Counting the levels of AlH¹³⁺ under −8 at R = 1

An electron in ℝ³ has H = −½Δ − 13/r_A − 1/r_B in atomic units, with A and B fixed 1 apart. How many states, not counting spin, lie below E = −8?

Intervals for energies are rounded outwards (lower ends down, upper ends up). The percentage comes from the printed numbers.

The united atom, of charge 14, has n < 7/2 there, or 1 + 4 + 9 = 14 states. The classical phase space holds 13.6. None of this is a proof.

With ξ = r_A+r_B, η = r_B−r_A and axial angular momentum ±m, 2r_Ar_B(H + 8) splits into
X = −∂(ξ²−1)∂ + m²/(ξ²−1) + 4(ξ²−1) − 14ξ and Y = −∂(1−η²)∂ + m²/(1−η²) + 4(1−η²) − 12η.
Its positive prefactor keeps the number of negative directions, so each pair of eigenvalues with αᵢ + βⱼ < 0 is one level under −8, whose united-atom name has l = j+m and n = i+l+1. On Laguerre and Legendre series X and Y are diagonal plus squares. Dropping all squares gives αᵢ ≥ 4(2i+m+1) − m²/4 − 22.75 and βⱼ ≥ l(l+1) − 12. Keeping the squares among the first N and L coefficients raises these floors, and setting the other coefficients to zero gives ceilings. That brackets the number of levels at each m:
N | L | m=0 | m=1 | m=2 | m≥3 | states | time
0 | 0 | 0–18 | 0–10 | 0–6 | 0–3 | 0–56 | 1 ms
2 | 3 | 4–13 | 3–5 | 1 | 0 | 12–25 | 10 ms
3 | 5 | 6–7 | 3 | 1 | 0 | 14–15 | 10 ms
4 | 7 | 6 | 3 | 1 | 0 | 14 | 20 ms

Here are the eigenvalues, each certified to a unit in its last place, and the last β with which each α has a negative sum. All of them grow with m, so the first empty m ends the list.
m = 0: α = −13.6, −7.3, 2.3, 14.4, …; β = −6.4, 3.8, 10.6, 15.5, …. −13.6 pairs up to 10.6 (1sσ to 3dσ); −7.3 pairs up to 3.8 (2sσ, 3pσ); 2.3 pairs up to −6.4 (3sσ).
m = 1: α = −12.0, −3.4, 7.6, …; β = −0.5, 8.5, 15.3, …. −12.0 pairs up to 8.5 (2pπ, 3dπ); −3.4 pairs up to −0.5 (3pπ).
m = 2: α = −9.9, 0.4, …; β = 6.0, 14.5, …. −9.9 pairs up to 6.0 (3dδ).
m = 3: α = −7.6, …; β = 13.4, …. No sum is negative.
That makes exactly 6 + 2×(3 + 1) = 14 states.

The last level in is 3sσ, in [−10.0, −9.9], and the first out is 4fσ, in [−6.6, −6.5]. Phase space was 2.9% too low.

At R = 2, X's last terms become 16(ξ²−1) − 28ξ, and Y's 16(1−η²) − 24η.
m = 0: α = −23.0, −9.5, 7.9, 28.4, …; β = −14.2, 3.9, 18.3, 25.9, …. −23.0 pairs up to 18.3 (1sσ to 3dσ); −9.5 pairs up to 3.9 (2sσ, 3pσ); 7.9 pairs up to −14.2 (3sσ).
m = 1: α = −17.5, −1.7, 17.4, …; β = −4.2, 12.2, 24.3, …. −17.5 pairs up to 12.2 (2pπ, 3dπ); −1.7 pairs up to −4.2 (3pπ).
m = 2: α = −11.7, 6.0, …; β = 6.0, 20.9, …. −11.7 pairs up to 6.0 (3dδ).
m = 3: α = −5.7, …; β = 16.6, …. No sum is negative.
That makes exactly 6 + 2×(3 + 1) = 14 states.

At R = 4, X's last terms become 64(ξ²−1) − 56ξ, and Y's 64(1−η²) − 48η.
m = 0: α = −42.7, −13.6, 19.7, 56.5, …; β = −30.1, 4.0, 34.1, 59.0, …. −42.7 pairs up to 34.1 (1sσ to 3dσ); −13.6 pairs up to 4.0 (2sσ, 3pσ); 19.7 pairs up to −30.1 (3sσ).
m = 1: α = −29.2, 2.1, 37.2, …; β = −12.1, 20.1, 48.0, …. −29.2 pairs up to 20.1 (2pπ, 3dπ); 2.1 pairs up to −12.1 (3pπ).
m = 2: α = −15.6, 17.8, …; β = 6.0, 36.3, …. −15.6 pairs up to 6.0 (3dδ).
m = 3: α = −1.9, …; β = 24.3, …. No sum is negative.
That makes exactly 6 + 2×(3 + 1) = 14 states.